Bounds on the lowest ²B₂ and ⁴B₂ levels of three electrons on charges 3/2, 1 and 3/2 (isosceles triangle with apex angle 90°, R = 1.25 bohr)

Three electrons move in the continuum around fixed point charges: X(1) and X(3) are each a distance R from X(2), at an angle of 90°, where R = 1.25. In atomic units Ĥ = h₁ + h₂ + h₃ + 1/r₁₂ + 1/r₁₃ + 1/r₂₃, with h = −∇²/2 − (3/2)/r_X(1) − 1/r_X(2) − (3/2)/r_X(3). Energies omit the Coulomb energy among the centres, 2·(3/2)/1.25 + (9/4)/1.768 ≈ 3.673. The point group is C2v, with X(1) at (0, 0.88, −0.22), X(2) at (0, 0, 0.66) and X(3) at (0, −0.88, −0.22). In each of the sectors ²B₂ (transforming like y) and ⁴B₂, the levels are E₀ ≤ E₁ ≤ …, with each multiplet counted once. Enclose E₀.

Bounds are rounded outwards (lower ones and ρ down, upper ones up). Percentage gaps come from the printed numbers.

The simplest bound unites the centres. With the hydrogen-like g_A = −∇²/2 − 4/r_A, h = (3/8)g_X(1) + (1/4)g_X(2) + (3/8)g_X(3), so dropping the repulsion and filling each g's shells gives at least −18 for doublets (1s² 2s) and −12 for quartets (1s 2s 2p). The states of h below −0.413 are counted by the eigenvalues above 1 of its Birman–Schwinger kernel. Expanding that in 1518 Sturmians, with a bound on the rest, shows that eigenvalue number 30 is at most 0.958, so there are only 29: 12×a₁ + 7×b₂ + 7×b₁ + 3×a₂. Gaussian orbitals |i⟩ approximate those, and 5×a₁ + 2×b₂ + a₂ + 2×b₁ more allow for correlation. Bounds on their residuals prove h ≥ Σ eᵢ|i⟩⟨i| − 0.413(1 − P), where P projects on all 39. These are the main ones used below, with their radius about the centre of charge, their mean inverse distance from each kind of centre (which shows where they sit) and their e:

orbital | √⟨r²⟩ | ⟨1/r_X(1)⟩ | ⟨1/r_X(2)⟩ | e
1a₁ | 1.07 | 1.09 | 1.12 | −3.1406
1b₂ | 1.39 | 1.17 | 0.74 | −2.2755
2a₁ | 1.63 | 0.71 | 1.02 | −1.7138
1b₁ | 1.89 | 0.60 | 0.63 | −1.4715
3a₁ | 2.7 | 0.48 | 0.53 | −1.1949
4a₁ | 2.5 | 0.57 | 0.49 | −1.0170
2b₂ | 2.9 | 0.47 | 0.46 | −0.9441
3b₂ | 3.2 | 0.43 | 0.38 | −0.8901
1a₂ | 2.8 | 0.44 | 0.41 | −0.8864
5a₁ | 3.1 | 0.38 | 0.41 | −0.8246

Without repulsion a configuration has its bare energy, the sum of its e. Bazley's projection restores part of the repulsion: by Cauchy–Schwarz, 1/r₁₂ is at least the operator that is (Q r₁₂ Q)⁻¹ on a set Q of orbital pairs and 0 elsewhere. One use of it is to split Ĥ into pairs, as half the sum of hᵢ + hⱼ + 2/rᵢⱼ. Each term is then above −4.327 (³B₂) as a triplet and −4.747 (¹A₁) as a singlet. That gives (3/4)(−4.327 − 4.747) ≥ −6.806 for doublets, which have on average 3/2 pairs of each kind, and (3/2)(−4.327) ≥ −6.491 for quartets, whose three pairs are all triplets. With the three projected repulsions kept together, a state with an electron outside P is only known to lie above the other two electrons' bound plus that electron's −0.413. That is a ceiling on the bounds, at −5.461 − 0.413 = −5.874 for doublets and −4.855 − 0.413 = −5.268 for quartets. With all pairs in Q, the sectors with the lowest bounds are:

sector | lowest configuration | bare | configurations | E₀ ≥
²B₂ | (1a₁)² 1b₂ | −3.1406 − 3.1406 − 2.2755 = −8.5567 | 4938 | −6.480
²A₁ | (1a₁)² 2a₁ | −3.1406 − 3.1406 − 1.7138 = −7.9950 | 5306 | −6.069
²B₁ | (1a₁)² 1b₁ | −3.1406 − 3.1406 − 1.4715 = −7.7527 | 4938 | −5.951
²A₂ | (1a₁)² 1a₂ | −3.1406 − 3.1406 − 0.8864 = −7.1676 | 4578 | ceiling
⁴B₂ | 1a₁ 1b₂ 2a₁ | −3.1406 − 2.2755 − 1.7138 = −7.1299 | 2298 | −5.531
⁴A₂ | 1a₁ 1b₂ 1b₁ | −3.1406 − 2.2755 − 1.4715 = −6.8876 | 2213 | −5.380
⁴A₁ | 1a₁ 1b₂ 2b₂ | −3.1406 − 2.2755 − 0.9441 = −6.3602 | 2330 | ceiling
⁴B₁ | 1a₁ 2a₁ 1b₁ | −3.1406 − 1.7138 − 1.4715 = −6.3259 | 2298 | ceiling

The next bare energies in ²B₂ are (1a₁)² 2b₂ at −7.2253, (1a₁)² 3b₂ at −7.1713 and 1a₁ 1b₂ 2a₁ at −7.1299. The next bare energies in ⁴B₂ are 1a₁ 1b₂ 3a₁ at −6.6110, 1a₁ 1b₂ 4a₁ at −6.4331 and 1a₁ 1b₂ 5a₁ at −6.2407. With Q limited to pairs of the lowest orbitals (33 s in all), the ceiling and the first two levels' bounds are:

orbitals | ²B₂ ceiling | E₀ ≥ | E₁ ≥ | ⁴B₂ ceiling | E₀ ≥ | E₁ ≥
2 | −5.951 | −6.634 | −6.614 | −5.313 | −6.614 | −6.095
3 | −5.943 | −6.623 | −6.475 | −5.312 | −6.094 | −5.917
4 | −5.940 | −6.619 | −6.471 | −5.312 | −6.094 | −5.917
6 | −5.923 | −6.590 | −6.455 | −5.299 | −5.711 | −5.672
9 | −5.921 | −6.575 | −6.028 | −5.294 | −5.706 | −5.666
13 | −5.918 | −6.572 | −6.025 | −5.293 | −5.584 | −5.504
29 | −5.912 | −6.558 | ceiling | −5.289 | −5.574 | −5.340
34 | −5.891 | −6.522 | ceiling | −5.279 | −5.552 | −5.325
39 | −5.874 | −6.480 | ceiling | −5.268 | −5.531 | −5.309

For a normalized ψ of K symmetrized correlated Gaussians, λ = ⟨Ĥ⟩ is an upper bound and r = (Ĥ − λ)ψ is the residual. If λ < ρ ≤ E₁, then (Ĥ − E₀)(Ĥ − ρ) ≥ 0, which gives Temple's E₀ ≥ λ − ‖r‖²/(ρ − λ). Even with half its kinetic energy, h is certified to stay above −4.3. So with T the electrons' kinetic energy and any s > 0, Ĥ + c ≥ (T + s)/2 for c = 12.9 + s/2. Dividing the product by Ĥ + c discounts the residual's short wavelengths, and gives the weighted bound E₀ ≥ λ − μ(ρ + c)/(ρ − λ) for a certified μ ≥ 2⟨r|(T + s)⁻¹|r⟩. Both norms are rounded up far enough to cover the rounding of λ.

²B₂ has ρ = −5.874, s = 2 and c = 13.9:

K | λ | ‖r‖² | μ | Temple's bound | weighted bound | seconds
2 | −6.240 | 4.62 | 0.281 | −18.9 | −12.403 | 0.2
4 | −6.318 | 3.30 | 0.151 | −13.76 | −9.048 | 0.5
8 | −6.366 | 2.77 | 0.0799 | −12.00 | −7.670 | 1.0
16 | −6.397 | 1.73 | 0.0339 | −9.71 | −6.918 | 2.2
32 | −6.409 | 1.20 | 0.0112 | −8.66 | −6.578 | 7.1
64 | −6.4134 | 0.671 | 0.00352 | −7.66 | −6.4658 | 24
128 | −6.4146 | 0.379 | 0.000851 | −7.116 | −6.4273 | 93

In the last row ρ − λ = 0.5406, so the weighted bound subtracts 0.000851·8.026/0.5406 ≤ 0.0127.

⁴B₂ has ρ = −5.309, s = 2 and c = 13.9:

K | λ | ‖r‖² | μ | Temple's bound | weighted bound | seconds
2 | −5.246 | 3.97 | 0.291 | no bound | no bound | 0.2
4 | −5.373 | 3.63 | 0.193 | −62.1 | −31.281 | 0.5
8 | −5.453 | 2.61 | 0.0892 | −23.6 | −10.775 | 1.1
16 | −5.488 | 1.88 | 0.0386 | −16.0 | −7.341 | 2.9
32 | −5.501 | 1.11 | 0.0154 | −11.29 | −6.191 | 8.3
64 | −5.507 | 0.722 | 0.00411 | −9.16 | −5.686 | 26
128 | −5.5091 | 0.385 | 0.00109 | −7.44 | −5.5559 | 96

In the last row ρ − λ = 0.2001, so the weighted bound subtracts 0.00109·8.591/0.2001 ≤ 0.0468.

Here are the lower bounds together. In brackets is each one's gap to the best upper bound, relative to the ionization energy (the ion's ground energy, from a separate trial function, less this level's upper bound: −5.428 + 6.414 = 0.986 for ²B₂) and the mean electron repulsion (1.485 for ⁴B₂).

method | ²B₂ | ⁴B₂
united centres | −18 (1175%) | −12 (437%)
bare | −8.5567 (217%) | −7.1299 (109%)
pairs | −6.806 (40%) | −6.491 (66%)
Bazley, 39 orbitals | −6.480 (6.6%) | −5.531 (1.5%)
Temple | −7.116 (71%) | −7.44 (130%)
weighted | −6.4273 (1.3%) | −5.5559 (3.2%)
E₀ ∈ | [−6.4273, −6.4146] | [−5.531, −5.5091]

⁴B₂ − ²B₂ is in [0.8836, 0.9182], and the first row whose bound on ⁴B₂ proves that order is "Bazley, 39 orbitals". Adding at least 3.672 for the centres puts ⁴B₂ above −1.859, at least 0.891 above separated centres with one 1s electron on a charge 3/2, one 1s electron on another charge 3/2 and one 1s electron on a charge 1 (−9/8 − 9/8 − 1/2 = −2.75). The lowest doublet is ²B₂, as the same methods give ²A₁ ≥ −6.069, ²B₁ ≥ −5.951 and at least −5.874 in every other sector. The lowest quartet is ⁴B₂, as the same methods give ⁴A₂ ≥ −5.380 and at least −5.268 in every other sector. The last trial functions have these means, which are not bounds (Σ runs over the electrons or their pairs, and equivalent centres are averaged):

state | kinetic energy | r₁₂ | Σ1/rᵢⱼ | Σ1/r_X(1) | Σ1/r_X(2)
²B₂ | 3.535 | 1.94 | 1.936 | 3.048 | 2.742
⁴B₂ | 3.735 | 2.35 | 1.485 | 2.728 | 2.546